Raising a 2-RDM bound without knowing the answer: 7 electrons in 8 orbitals of the radical [C]1=NCO1

The radical C₂H₂NO (SMILES [C]1=NCO1, with its heavy atoms numbered from the left). Bond lengths in Å: C1–N 1.28; C1–O 1.34. We keep 7 electrons in 8 localized ROHF/6-31G orbitals of the doublet, and freeze the other 22. Filled in the mean field: 1 = σ(C1–O), 2 = sp(N), 3 = π(C1–N). Half filled: 4 = sp(C1). Empty: 5 = π*(C1–N), 6 = σ*(C1–O), 7 = outer π(C1–N), 8 = outer sp(N). Outer orbitals lie beyond the valence shells.

H = Σ h_pq E_pq + ½ Σ (pq|rs)(E_pq E_rs − δ_qr E_ps), where E_pq = a_p†a_q + b_p†b_q, and a and b annihilate up and down electrons. Our bounds are for this finite model, defined by these rounded integrals, with h_pq = h_qp, (pq|rs) = (qp|rs) = (rs|pq) and all others zero. Repulsion integrals under 15 were replaced by their mean field. All energies are in millihartree.
h11 = −3532, h22 = −3110, h33 = −3040, h44 = −2751, h55 = −2761, h66 = −2457, h77 = −1811, h88 = −1675, h12 = 60, h14 = 7, h16 = −195, h24 = 11, h26 = 14, h28 = 460, h35 = 60, h37 = 455, h46 = 26, h48 = −6, h57 = 76, h68 = −20
(11|11) = 804, (11|22) = 252, (11|33) = 355, (11|44) = 460, (11|55) = 436, (11|66) = 691, (11|77) = 347, (11|88) = 226, (22|22) = 764, (22|33) = 497, (22|44) = 293, (22|55) = 444, (22|66) = 283, (22|77) = 385, (22|88) = 633, (33|33) = 512, (33|44) = 390, (33|55) = 489, (33|66) = 384, (33|77) = 423, (33|88) = 426, (44|44) = 603, (44|55) = 457, (44|66) = 490, (44|77) = 378, (44|88) = 265, (55|55) = 516, (55|66) = 462, (55|77) = 427, (55|88) = 382, (66|66) = 663, (66|77) = 373, (66|88) = 252, (77|77) = 391, (77|88) = 346, (88|88) = 571
(14|14) = 42, (15|15) = 21, (16|16) = 166, (23|23) = 48, (25|25) = 41, (28|28) = 137, (34|34) = 17, (35|35) = 149, (37|37) = 63, (45|45) = 36, (46|46) = 49, (56|56) = 25, (57|57) = 71, (78|78) = 22
(11|14) = −57, (11|16) = −59, (11|26) = −31, (11|28) = −25, (11|35) = 97, (11|37) = −62, (11|46) = 73, (11|57) = −64, (11|68) = 24, (22|16) = 30, (22|24) = −26, (22|26) = 48, (22|28) = −181, (22|35) = −165, (22|37) = −86, (22|46) = −31, (22|57) = 67, (22|68) = −35, (33|16) = 58, (33|28) = −98, (33|35) = −56, (33|37) = −86, (33|46) = −28, (44|14) = 50, (44|16) = 76, (44|24) = 15, (44|28) = −33, (44|35) = 100, (44|37) = −73, (44|46) = −23, (44|57) = −71, (55|14) = 15, (55|16) = 64, (55|28) = −89, (55|37) = −102, (55|46) = −15, (55|57) = −26, (66|14) = −36, (66|26) = −28, (66|28) = −32, (66|35) = 98, (66|37) = −76, (66|46) = 33, (66|57) = −75, (66|68) = 21, (77|16) = 58, (77|28) = −60, (77|37) = −59, (77|46) = −20, (77|57) = −15, (88|16) = 25, (88|24) = −21, (88|26) = 38, (88|28) = −122, (88|35) = −131, (88|37) = −63, (88|46) = −26, (88|57) = 53, (88|68) = −28
(14|16) = 56, (15|45) = 17, (15|56) = 17, (16|35) = 32, (16|37) = −29, (16|46) = −41, (16|57) = −35, (23|25) = −42, (23|78) = 28, (25|78) = −25, (26|28) = −19, (26|35) = −23, (28|35) = 62, (28|37) = 52, (28|57) = −43, (28|68) = 19, (34|45) = 21, (35|57) = −84, (35|68) = 18, (36|56) = 16

We want a good lower bound on the energy E of the lowest doublet, and will compare with a trial state only at the end. The variational 2-RDM (two-electron reduced density matrix) lower bound, or bootstrap, is a semidefinite program. Its unknowns are the one- and two-body moments (expectation values), and it minimizes ⟨H⟩ under conditions that the true state meets. The moments that it finds, the minimizer, need not be those of any state. They can be taken real, and averaged over spin rotations and the changes of orbitals' signs that leave H unchanged. For an open shell, averaging over rotations makes the program smaller but the bound weaker. We start with the sum rules ⟨N⟩ = 7, ⟨E_pq N⟩ = 7⟨E_pq⟩ and ⟨S²⟩ = ¾, and with ⟨O†O⟩ ≥ 0 for every O that removes two electrons (the P condition), adds two (Q) or moves one (G). At each step we try further conditions, going on to larger ones, up to a limit, if none gains much. We shortlist them by their results, and from that list keep the cheapest that gains at least half as much as the best.

For orbital 1, say, α1 = a1†a1, β1 = b1†b1, α1′ = 1 − α1, n1 = E11, m1 = 2 − n1, q1 = n1 − 1, S1 is its spin, and s1 projects on single occupation. Numbers are computed in floating point unless they are called proved. Proved bounds are rounded outwards. Unproved energies and gains can be off by 1 in their last digit, as we round them so that they add up. Working uses the printed numbers, an expectation value given without working uses the unrounded moments, and a 0 may be a small number rounded.

Step 1. P, Q and G give −13569.752. We show a few of the moments, rounded, in units of 10⁻⁴.
moment | meaning | minimizer
m3 | holes in π(C1–N) | 918
n5 | electrons in π*(C1–N) | 888
n6 | electrons in σ*(C1–O) | 188
m3n5 | holes in π(C1–N) times electrons in π*(C1–N) | 1716
m1n6 | holes in σ(C1–O) times electrons in σ*(C1–O) | 342
m1n5 | holes in σ(C1–O) times electrons in π*(C1–N) | 221
S3·S4 | spin correlation of π(C1–N) and sp(C1) | −61
S4·S5 | spin correlation of sp(C1) and π*(C1–N) | 38
S2·S8 | spin correlation of sp(N) and outer sp(N) | −32
E53² | a pair from π(C1–N) to π*(C1–N) | −3730
E61² | a pair from σ(C1–O) to σ*(C1–O) | −1533
E82² | a pair from sp(N) to outer sp(N) | −1219

Erdahl's T1 condition is ⟨O†O + OO†⟩ ≥ 0 for any sum O of products of three annihilators. The three-body terms cancel. T2 is like T1, but for products of a creator followed by two annihilators. The negative eigenvalues of the whole T1 matrix, over spin orbitals, add up to −2554 in those units, with most weight on products of the orbitals 345 (12%), 156 (8%), 235 (7%) and 146 (6%). Those of T2 add up to −12117, led by 5†35 (5%), 5†45 (5%), 4†35 (4%) and 3†34 (3%).

To find the numbered tests, we scan thousands of simple inequalities at the minimizer, and pick a few that it breaks, favouring short ones with a large estimated gain.

(1) This tests the amplitude for moving an electron from π(C1–N) to π*(C1–N) with the T2 operators u = b5†b4a5, v = a3†a4a5 and w = b5†b3a4, writing (u,v) for ⟨u†v + vu†⟩.
(u,u) = ⟨β4α5β5′ + β4′α5′β5⟩ = ⟨β5 + β4α5 − β4β5 − α5β5⟩ = 444 + 202 − 227 − 432 = −13, which is already impossible
(v,v) = ⟨α3′α4α5 + α3α4′α5′⟩ = ⟨1 − α3′ − α4 − α5 + α3′α4 + α3′α5 + α4α5⟩ = 10000 − 459 − 5001 − 444 + 242 + 434 + 227 = 4999
(w,w) = ⟨β3α4β5′ + β3′α4′β5⟩ = ⟨α4 − β3′α4 + β3′β5 − α4β5⟩ = 5001 − 202 + 434 − 202 = 5031
(u,v) = ⟨a4†b5†b4a3⟩ = −650
(u,w) = ⟨a5†b4†b3a4⟩ = −650
(v,w) = ⟨−a5†b5†b3a3⟩ = 1865
For O = 10u + v + w, (O,O) = 100(−13) + 4999 + 5031 + 20(−650) + 20(−650) + 2(1865) = −13540, which is impossible.

(2) This tests the amplitude for moving an electron from π(C1–N) to π*(C1–N) with the T1 operators u = a3b4a5, v = a3b3a4 and w = a4a5b5.
(u,u) = ⟨α3β4α5 + α3′β4′α5′⟩ = ⟨α3′ − α3′β4 − α3′α5 + β4α5⟩ = 459 − 202 − 434 + 202 = 25
(v,v) = ⟨α3β3α4 + α3′β3′α4′⟩ = ⟨α4 + α3′β3′ − α3′α4 − β3′α4⟩ = 5001 + 407 − 242 − 202 = 4964
(w,w) = ⟨α4α5β5 + α4′α5′β5′⟩ = ⟨1 − α4 − α5 − β5 + α4α5 + α4β5 + α5β5⟩ = 10000 − 5001 − 444 − 444 + 227 + 202 + 432 = 4972
(u,v) = ⟨a5†b4†b3a4⟩ = −650
(u,w) = ⟨−a4†b5†b4a3⟩ = 650
(v,w) = ⟨a5†b5†b3a3⟩ = −1865
For O = 10u + v − w, (O,O) = 100(25) + 4964 + 4972 + 20(−650) − 20(650) − 2(−1865) = −9834, which is impossible.

Braces limit O to some orbitals. Three sets in braces give the orbitals for each of O's three factors. Doublet or quartet limits O to that spin. We can ask that a few orbitals have a positive reduced density matrix, with only the electron numbers and spins that the other orbitals can complete. Its higher moments are new unknowns, shared with any other condition on those orbitals.
A condition's cost is its number of Lagrange multipliers: one for an equation or inequality, and r(r + 1)/2 for each spin block with r rows, which makes 6304 for P, Q and G. Its least eigenvalue is that of its matrix at the current minimizer, in the moments' units, with a row for each distinct product of operators. Its gain is the rise in the bound when we add it and solve again. A density matrix has a row for each allowed state. Higher moments are chosen to make the least eigenvalue as large as possible, even where kept conditions share them.
To search for good orbitals for a type of condition, we estimate the gains of many choices, solve with up to three of the most promising, and list the best. Other candidates may just take the orbitals of a numbered test. In all we solve with 10 conditions, and list 7.
condition | cost | least eigenvalue | gain
(2) alone | 1 | – | 1.528
(1) with any coefficients | 6 | −133 | 1.653
T1 on {4}{3,5}{3,5} | 11 | −150 | 1.913
density matrix of {3,4,5} | 105 | −17 | 3.343
T1 on {3,5}{1,3,4}{1,4,5} | 181 | −153 | 2.910
quartet T2 on {1,3,4,5} | 300 | −89 | 2.252
density matrices of {1,4,5}, {1,4,6} and {3,4,5} | 315 | −17 | 5.178
We keep the density matrix of {3,4,5}, and the bound rises to −13566.409.

Step 2. From here on we mostly pick moments that have changed a lot, or that a test below depends on.
moment | meaning | last minimizer | minimizer
m1m3 | holes in σ(C1–O) times holes in π(C1–N) | 177 | 194
S1·S2 | spin correlation of σ(C1–O) and sp(N) | 8 | 13
S1·S6 | spin correlation of σ(C1–O) and σ*(C1–O) | −11 | −12
S4·S5 | spin correlation of sp(C1) and π*(C1–N) | 38 | −40
E73 | an electron from π(C1–N) to outer π(C1–N) | −283 | −268

The negative eigenvalues of T1 add up to −2119, led by 156 (10%), 146 (7%), 136 (5%) and 238 (5%). Those of T2 add up to −9659, led by 3†16 (4%), 5†16 (3%), 1†15 (3%) and 1†13 (2%).

(3) The spin of σ(C1–O) can't pair fully with sp(C1) and σ*(C1–O) at once. They have spin j ≤ 1, and its product with a spin ½ is at least −(j + 1)/2. So S1·(S4 + S6) ≥ −s1.
⟨s1 + S1·S4 + S1·S6⟩ = 13 + (−25) + (−12) = −24, which is impossible.

(4) W = 2 S1·S6 − S1·S2 vanishes unless σ(C1–O) has an unpaired electron. If only orbital 6 has one too, W ≥ −3/2, and if only 2 has, W ≥ −¼. If both have, W is ¼ in the quartet and −¼ ± ½√7 in the doublets. So, rounding down, W ≥ −(13/8) s1.
⟨(13/8) s1 + 2 S1·S6 − S1·S2⟩ = (13/8)(13) + 2(−12) − 13 ≈ −15.9, which is impossible.

(5) X = β3′ + α6 − α1′ takes integer values, so X(X − 1) ≥ 0.
⟨½X(X − 1)⟩ = ⟨α1′ − α1′β3′ − α1′α6 + β3′α6⟩ = 93 − 48 − 88 + 30 = −13, which is impossible.

We solve with 12 conditions, and list 9.
condition | cost | least eigenvalue | gain
density matrix of {1,2,6} | 105 | −1.5 | 0.155
density matrix of {1,3,6} | 105 | −1.4 | 0.183
(5) for every choice of orbitals | 168 | – | 0.062
(3) for every choice of orbitals | 168 | – | 0.082
quartet T2 on {1,3,4,6} | 300 | −47 | 1.133
(4) for every choice of orbitals | 336 | – | 0.064
density matrices of {1,3,4}, {1,4,5}, {1,4,6} and {2,4,8} | 420 | −6.9 | 1.975
T1 on {1,4,5}{1,3,4,6}{1,3,5,6} | 796 | −88 | 2.076
density matrix of {1,4,5,6} | 944 | −1.6 | 3.304
We keep the density matrices of {1,3,4}, {1,4,5}, {1,4,6} and {2,4,8}, and the bound rises to −13564.434.

Step 3.
moment | meaning | last minimizer | minimizer
S1·S4 | spin correlation of σ(C1–O) and sp(C1) | −25 | −2
S4·S8 | spin correlation of sp(C1) and outer sp(N) | 16 | 0
S5·S6 | spin correlation of π*(C1–N) and σ*(C1–O) | 6 | 19
E64n5 | an electron from sp(C1) to σ*(C1–O), times electrons in π*(C1–N) | −144 | −225
E51E63 | electrons from σ(C1–O) to π*(C1–N) and from π(C1–N) to σ*(C1–O) | 272 | 327

The negative eigenvalues of T1 add up to −1555, led by 156 (13%), 238 (6%), 126 (4%) and 355 (4%). Those of T2 add up to −7222, led by 3†16 (4%), 6†56 (3%), 6†36 (3%) and 5†28 (2%).

(6) The spin of π*(C1–N) can couple to σ*(C1–O) only while that holds one electron, and S5·S6 is −¾ in a singlet and ¼ in a triplet. So S5·S6 ≤ ¼ s6.
⟨¼ s6 − S5·S6⟩ = ¼(32) − 19 = −11, which is impossible.

(7) This tests the amplitude for moving an electron from sp(C1) to σ*(C1–O) with the T1 operators u = a1b5a6, v = a1a4b5 and w = a1b4a5.
(u,u) = ⟨α1β5α6 + α1′β5′α6′⟩ = ⟨α1′ − α1′β5 − α1′α6 + β5α6⟩ = 87 − 51 − 80 + 38 = −6, which is already impossible
(v,v) = ⟨α1α4β5 + α1′α4′β5′⟩ = ⟨α1′ − α1′α4 − α1′β5 + α4β5⟩ = 87 − 44 − 51 + 216 = 208
(w,w) = ⟨α1β4α5 + α1′β4′α5′⟩ = ⟨α1′ − α1′β4 − α1′α5 + β4α5⟩ = 87 − 43 − 49 + 216 = 211
(u,v) = ⟨a6†a4α1′ − a6†a4β5⟩ = 11 − (−50) = 61
(u,w) = ⟨a6†b5†b4a5⟩ = 12
(v,w) = ⟨−a4†b5†b4a5⟩ = −23
For O = 9u − 2v − w, (O,O) = 81(−6) + 4(208) + 211 − 36(61) − 18(12) + 4(−23) = −1947, which is impossible.

T2′ extends T2 by letting each of its two squares add its own single annihilators, on any of the same orbitals, to O. Three-positivity is ⟨O†O⟩ ≥ 0 for every O with terms of degree one and three, with the three-body moments as new unknowns.
We solve with 22 conditions, and list 12. From a long list like this one we also drop some at random, but never the best of all.
condition | cost | least eigenvalue | gain
density matrix of {5,6} | 15 | −5.4 | 0.027
T1 on {1,4,5,6} | 220 | −27 | 0.507
T1 on {1}{2,5,6}{1,3,4,5} | 246 | −35 | 0.564
density matrix of {1,3,4,6} | 944 | −0.71 | 1.063
density matrix of {1,4,5,6} | 944 | −0.73 | 1.442
three-positivity on {4,5,6} | 1094 | −15 | 0.098
quartet T2 on {1,3,4,6,7} | 1275 | −33 | 0.400
T1 on {2,3,5,6,7,8} | 2695 | −31 | 1.385
T2′ on {2,3,4,5,6}†{4,6}{1,3,5} | 3093 | −41 | 0.673
T1 on {1,2,3,5,6,7,8} | 6958 | −37 | 2.017
T1 on {1,2,3}{1,2,3,5,6,7}{1,2,4,5,6,7,8} | 7732 | −42 | 2.154
quartet T2 on {1,2,3,5,6,8}†{1,3,4,5,6,8}{2,3,4,5,6,8} | 8001 | −40 | 1.800
We keep the density matrix of {1,4,5,6}, and the bound rises to −13562.992.

Step 4. The unit is now 10⁻⁵.
moment | meaning | last minimizer | minimizer
n7 | electrons in outer π(C1–N) | 563 | 546
m2n5 | holes in sp(N) times electrons in π*(C1–N) | 1453 | 1419
n5n6 | electrons in π*(C1–N) times electrons in σ*(C1–O) | 1763 | 622
S5·S6 | spin correlation of π*(C1–N) and σ*(C1–O) | 188 | −3
E82E73 | electrons from sp(N) to outer sp(N) and from π(C1–N) to outer π(C1–N) | −8551 | −8706

The negative eigenvalues of T1 add up to −12228, led by 238 (6%), 146 (5%), 126 (5%) and 355 (5%).

(8) X = α2′ + β3′ − β7 − α8 takes integer values, so X(X − 1) ≥ 0.
⟨½X(X − 1)⟩ = ⟨β7 + α8 + α2′β3′ − α2′β7 − α2′α8 − β3′β7 − β3′α8 + β7α8⟩ = 273 + 626 + 243 − 110 − 619 − 273 − 253 + 75 = −38, which is impossible.

(9) This tests the amplitude for moving a pair from sp(N) to π*(C1–N) with the T2 operators u = a5†a2a8 and v = b2†b5a8.
(u,u) = ⟨α2α5′α8 + α2′α5α8′⟩ = ⟨α8 + α2′α5 − α2′α8 − α5α8⟩ = 626 + 348 − 619 − 327 = 28
(v,v) = ⟨β2′β5α8 + β2β5′α8′⟩ = ⟨1 − β2′ − β5 − α8 + β2′β5 + β2′α8 + β5α8⟩ = 100000 − 812 − 4247 − 626 + 348 + 398 + 288 = 95349
(u,v) = ⟨a5†b5†b2a2⟩ = −3734
For O = 20u + v, (O,O) = 400(28) + 95349 + 40(−3734) = −42811, which is impossible.

We solve with 9 conditions, and list 7.
condition | cost | least eigenvalue | gain
(8) alone | 1 | – | 0.024
(9) for every choice of orbitals | 336 | – | 0.061
density matrix of {2,3,7,8} | 944 | −1.1 | 0.136
density matrix of {1,2,6,8} | 944 | −5.4 | 0.664
density matrices of {1,2,6,8} and {2,3,5,8} | 1888 | −5.4 | 1.086
three-positivity on {1,2,6,8} | 5732 | −185 | 0.520
T1 on {1,2,3}{1,2,3,5,6,7}{1,2,4,5,6,7,8} | 7732 | −355 | 1.207
We keep the density matrix of {1,2,6,8}, and the bound rises to −13562.328.

Step 5. The unit is now 10⁻⁴.
moment | meaning | last minimizer | minimizer
m3 | holes in π(C1–N) | 833 | 829
n5 | electrons in π*(C1–N) | 849 | 844
m1n8 | holes in σ(C1–O) times electrons in outer sp(N) | 96 | 41
n6n8 | electrons in σ*(C1–O) times electrons in outer sp(N) | 75 | 28
E82E53 | electrons from sp(N) to outer sp(N) and from π(C1–N) to π*(C1–N) | −1022 | −1044

The negative eigenvalues of T1 add up to −891, led by 355 (6%), 335 (6%), 238 (5%) and 235 (5%).

(10) This tests the amplitude for moving a pair from π(C1–N) to outer π(C1–N) with the T1 operators u = a3b3a5, v = a3b5a7, w = a2b2a5 and x = a5a7b7.
(u,u) = ⟨α3β3α5 + α3′β3′α5′⟩ = ⟨α5 + α3′β3′ − α3′α5 − β3′α5⟩ = 422 + 328 − 373 − 368 = 9
(v,v) = ⟨α3β5α7 + α3′β5′α7′⟩ = ⟨α3′ − α3′β5 − α3′α7 + β5α7⟩ = 414 − 368 − 27 + 13 = 32
(w,w) = ⟨α2β2α5 + α2′β2′α5′⟩ = ⟨α5 + α2′β2′ − α2′α5 − β2′α5⟩ = 422 + 52 − 33 − 35 = 406
(x,x) = ⟨α5α7β7 + α5′α7′β7′⟩ = ⟨1 − α5 − α7 − β7 + α5α7 + α5β7 + α7β7⟩ = 10000 − 422 − 27 − 27 + 9 + 13 + 14 = 9560
(u,v) = ⟨a7†b5†b3a5⟩ = 16
(u,w) = ⟨a3†b3†b2a2⟩ = 60
(u,x) = ⟨a7†b7†b3a3⟩ = −306
(v,w) = 0
(v,x) = ⟨−a5†b7†b5a3⟩ = −16
(w,x) = ⟨a7†b7†b2a2⟩ = 40
For O = 20u − 7v − 3w + x, (O,O) = 400(9) + 49(32) + 9(406) + 9560 − 280(16) − 120(60) + 40(−306) + 42(0) − 14(−16) − 6(40) = −5554, which is impossible.

We solve with 8 conditions, and list 6.
condition | cost | least eigenvalue | gain
T1 on {5}{2,3,7}{2,3,7} | 51 | −17 | 0.166
density matrices of {2,5,8}, {3,5,6}, {3,5,7} and {3,5,8} | 420 | −1.4 | 0.613
density matrix of {3,4,5,7} | 944 | −0.34 | 0.674
density matrix of {2,3,5,7} | 944 | −0.38 | 0.585
three-positivity on {2,5,8} | 1094 | −9.5 | 0.118
T1 on {1,2,3}{1,2,3,5,6,7}{1,2,4,5,6,7,8} | 7732 | −34 | 0.854
We keep the density matrices of {2,5,8}, {3,5,6}, {3,5,7} and {3,5,8}, and the bound rises to −13561.715.

Step 6.
moment | meaning | last minimizer | minimizer
q4 | excess electrons in sp(C1) | −23 | −6
m2m3 | holes in sp(N) times holes in π(C1–N) | 96 | 82
n5n8 | electrons in π*(C1–N) times electrons in outer sp(N) | 115 | 68
E53E57 | electrons from π(C1–N) to π*(C1–N) and from outer π(C1–N) to π*(C1–N) | 40 | 46
E82E73 | electrons from sp(N) to outer sp(N) and from π(C1–N) to outer π(C1–N) | −864 | −907

The negative eigenvalues of T1 add up to −690, led by 238 (6%), 235 (5%), 237 (5%) and 126 (4%).

(11) This tests the amplitude for moving an electron from π(C1–N) to π*(C1–N) with the T1 operators u = a2b3a8, v = a2b5a8, w = b2a3a8 and x = b2a5a8.
(u,u) = ⟨α2β3α8 + α2′β3′α8′⟩ = ⟨α8 + α2′β3′ − α2′α8 − β3′α8⟩ = 1
(v,v) = ⟨α2β5α8 + α2′β5′α8′⟩ = ⟨α2′ − α2′β5 − α2′α8 + β5α8⟩ = 8
(w,w) = ⟨β2α3α8 + β2′α3′α8′⟩ = ⟨α8 + β2′α3′ − β2′α8 − α3′α8⟩ = 28
(x,x) = ⟨β2α5α8 + β2′α5′α8′⟩ = ⟨β2′ − β2′α5 − β2′α8 + α5α8⟩ = 34
(u,v) = ⟨−b5†b3α2′ + b5†b3α8⟩ = 8
(u,w) = ⟨−a2†b3†b2a3⟩ = −1
(u,x) = ⟨−a5†b2†b3a2⟩ = −10
(v,w) = ⟨−a2†b5†b2a3⟩ = −10
(v,x) = ⟨−a2†b5†b2a5⟩ = −1
(w,x) = ⟨−a5†a3β2′ + a5†a3α8⟩ = 10
For O = 5u − 3v − w + x, (O,O) = 25(1) + 9(8) + 28 + 34 − 30(8) − 10(−1) + 10(−10) + 6(−10) − 6(−1) − 2(10) = −245, which is impossible.

We solve with 6 conditions, and list 5.
condition | cost | least eigenvalue | gain
T1 on {2,3,5,8} | 220 | −9.3 | 0.077
density matrices of {1,2,4}, {1,4,8}, {2,4,6} and {4,6,7} | 420 | −1.0 | 0.050
density matrix of {1,2,4,6} | 944 | −0.45 | 0.566
T1 on {1,2,3}{1,2,3,5,6,7}{1,2,4,5,6,7,8} | 7732 | −19 | 0.515
all of T1 | 15792 | −37 | 1.516
We keep all of T1, and the bound rises to −13560.199.

We stop here, at our limit of six steps.

How much is still missing? The bound has risen by 9.553, while the sum of T2's negative eigenvalues, in units of 10⁻⁴, has gone from −12117 to −503. But that sum can't see what T2 itself misses, so a small one doesn't mean a small gap. To know, we need an upper bound.
A configuration lists the number of electrons in each orbital. The upper bound comes from a trial state, here the lowest doublet eigenvector, at −13558.265. Its main configurations, with their weights rounded down, are 22210000 94.0%, 22012000 3.0%, 22111000 1.1%, 02210200 0.48%, 20210002 0.27%, 21111001 0.26%. So the gap was 11.487 and is now 1.934, with 83% of it closed.

These six additions cost 18625. Leaving out each addition in turn would lose 0.559, 0.002, 0.274, 0.054, 0.192 and 1.516. For comparison, P, Q and G would leave 3.119 with all of T1 at a cost of 15792, or 0.373 with all of T2′ at a cost of 164856.

For the member of the multiplet with Sz = S, which S₊ annihilates, instead of the average over rotations, P, Q and G alone would cost 18200 and leave an energy gap of 5.716.

For the conditions that we kept, the Lagrange multipliers write H as a constant plus terms with nonnegative expectation values (a sum-of-squares certificate, too long to print). Rounding them and the trial state, checking in exact arithmetic and rounding the result outwards proves −13560.199 ≤ E ≤ −13558.264.
Evaluating the certificate in the trial state shows where the remaining gap is, rounded so as to add up: 0.130 in P, 0.003 in Q, 0.716 in G, 0.048 in the density matrix of {3,4,5}, 0.024 in the density matrices of {1,3,4}, {1,4,5}, {1,4,6} and {2,4,8}, 0.149 in the density matrix of {1,4,5,6}, 0.057 in the density matrix of {1,2,6,8}, 0.072 in the density matrices of {2,5,8}, {3,5,6}, {3,5,7} and {3,5,8} and 0.735 in all of T1.